Moment hierarchy for a Kitaev–Heisenberg-type model on the star lattice, K = (1, 1), J = 0.5

Spins 1/2 with Pauli matrices σ = (X, Y, Z) sit on the infinite star lattice (3.12²). Its 2D cell has six sites (A1 to A6), and A6(1,0) is A6 shifted by (1,0) cells. Each cell's nine bonds form two symmetry classes:
class 1, K₁ = 1: x-bonds A1–A2, A3–A4; y-bonds A1–A6, A4–A5; z-bonds A2–A6, A3–A5 (making triangles)
class 2, K₂ = 1: x-bond A5–A6(1,0); y-bond A2–A3; z-bond A1–A4(0,−1) (making dimers)
H = Σ K σᵞᵢσᵞⱼ + J Σ σᵢ·σⱼ counts each bond once, with J = 0.5. Here γ is the bond's own axis. Bound the ground-state energy per site, e.

Bounds and proved ranges are rounded outwards (lower ends down, upper ends up). Gaps and percentages come from the printed numbers.

Let k₁, k₂ be the means of ⟨σᵞσᵞ⟩ over each class and c₁, c₂ those of ⟨σ·σ⟩ over each class. Then e = k₁ + 0.5 k₂ + 0.5 c₁ + 0.25 c₂. A symmetry that permutes the bonds' axes permutes X, Y and Z with them, by a rotation that includes time reversal if the permutation is odd. One bond is diagonal in Bell states, with levels −2.5, −0.5, 1.5, 1.5. Term by term, e ≥ −(3/2) × 2.5 = −3.7500.

Any state bounds e from above. These repeat a unit along the given cell vectors, perhaps with commuting or disjoint gates on top, so that interval arithmetic can evaluate them on the infinite lattice.
optimized unit | repeated by | e ≤
six unentangled spins | (1,0) (0,1) | −1 + 10⁻⁶
six spins with 9 commuting gates exp(−iθSᶻSᶻ), one a bond, in local axes | (1,0) (0,1) | −1.4212
one 12-site cluster | (1,0) (1,−2) | −1.4197
two 12-site clusters joined by four 4-site and two 3-site gates | (2,0) (0,2) | −1.5411

The matrix ⟨P†Q⟩ over any list of operators is positive semidefinite in every state. A ground state averaged over symmetries keeps its energy, so entries can be equated under translations and 12 point operations, and many vanish or coincide by spin symmetries and time reversal. Optimizing over the remaining entries, or moments, is a semidefinite program, whose dual certificate is verified in interval arithmetic. The list is centred on A1, with 1 included, and reach is the sum of an operator's sites' distances from the centre, in bonds. For example, with A1, A2, A6, A4(0,−1) as sites 0 to 3, the matrix's real part includes
P \ Q | X₀ | X₁ | X₂ | iZ₀Y₂ | iZ₀Y₃
X₀ | 1 | k₁ | ⟨X₀X₂⟩ | k₁ | ⟨Y₀Y₃⟩
X₁ | k₁ | 1 | ⟨X₀X₂⟩ | 0 | 0
X₂ | ⟨X₀X₂⟩ | ⟨X₀X₂⟩ | 1 | −⟨X₀X₂⟩ | 0
iZ₀Y₂ | k₁ | 0 | −⟨X₀X₂⟩ | 1 | ⟨Y₂Y₃⟩
iZ₀Y₃ | ⟨Y₀Y₃⟩ | 0 | 0 | ⟨Y₂Y₃⟩ | 1

rung | operators added (how many) | moments | e ≥ | relative gap to −1.5411 | uncertified k₁, k₂, c₁, c₂ | seconds
1 | X, Y, Z to reach 1 (12); H's own bond strings to reach 1 (9) | 7 | −1.8333 | 19% | −0.50, −0.63, −0.94, −2.18 | <0.1
2 | X, Y, Z to reach 5 (102); H's own bond strings to reach 6 (51) | 287 | −1.8328 | 19% | −0.49, −0.65, −0.92, −2.22 | <0.1
3 | other Pauli strings on bonds to reach 4 (54) | 370 | −1.7122 | 11% | −0.47, −0.61, −0.84, −2.08 | 0.1
4 | products of spins two steps apart to reach 3 (72) | 712 | −1.6889 | 9.6% | −0.44, −0.63, −0.81, −2.12 | 0.3
5 | three-spin products to reach 2 (81) | 1279 | −1.6739 | 8.6% | −0.41, −0.68, −0.74, −2.22 | 0.9
6 | X, Y, Z to reach 6 (144); H's own bond strings to reach 9 (117); other Pauli strings on bonds to reach 8 (162); products of spins two steps apart to reach 4 (126); three-spin products to reach 6 (432) | 6997 | −1.6386 | 6.3% | −0.39, −0.68, −0.70, −2.22 | 59
Three-spin products live on connected triples.

Starting from rung 5's −1.6739, each group of operators is either dropped or extended by one shell, and the extensions' gains were used to choose rung 6:
operators | e ≥ if dropped | next reach (how many) | moments | e ≥ if extended
X, Y, Z | −1.6898 | 6 (144) | 1672 | −1.6708
H's own bond strings | −1.6743 | 7 (75) | 1520 | −1.6691
other Pauli strings on bonds | −1.6898 | 5 (90) | 1489 | −1.6635
products of spins two steps apart | −1.6857 | 4 (126) | 1666 | −1.6718
three-spin products | −1.6889 | 3 (189) | 1510 | −1.6598
Of the extensions that were run, that of three-spin products gains most, 0.0141 or 11% of that rung's gap.

Rung 6 raises the −3.7500 found by hand to −1.6386, with a separate certificate that isn't printed. So −1.6386 ≤ e ≤ −1.5411, which is 0.5411 to 0.6386 below the unentangled state's −1. Diagonalizing 12 sites with periods (1,0) (1,−2) gives an uncertified −1.6724, which the lower bound rules out for the infinite lattice. Minimizing and maximizing a mean under rung 5 and e ≤ −1.5411 bounds it too.
symmetry-averaged mean | rung 6, uncertified | best trial state | proved range
k₁ | −0.395 | −0.363 | −0.558 to −0.161
k₂ | −0.680 | −0.656 | −0.920 to −0.372
c₁ | −0.699 | −0.612 | not run
c₂ | −2.217 | −2.178 | −2.804 to −1.422

At other values of J, rung 5 and a state with commuting gates, its repeating unit and angles chosen afresh for each row, give these bounds, beside the rung's uncertified means:
J | e ≥ | e ≤ | relative gap | k₁ | k₂ | c₁ | c₂
−0.1 | −0.8035 | −0.7001 | 15% | −0.48 | −0.63 | −0.33 | 0.85
0.1 | −0.9626 | −0.8416 | 14% | −0.48 | −0.63 | −0.61 | −2.09
0.3 | −1.3096 | −1.1149 | 17% | −0.44 | −0.65 | −0.70 | −2.18
0.7 | −2.0452 | −1.7318 | 18% | −0.39 | −0.69 | −0.75 | −2.23
0.9 | −2.4202 | −2.0463 | 18% | −0.38 | −0.70 | −0.76 | −2.25
1.3 | −3.1760 | −2.6801 | 19% | −0.35 | −0.71 | −0.77 | −2.26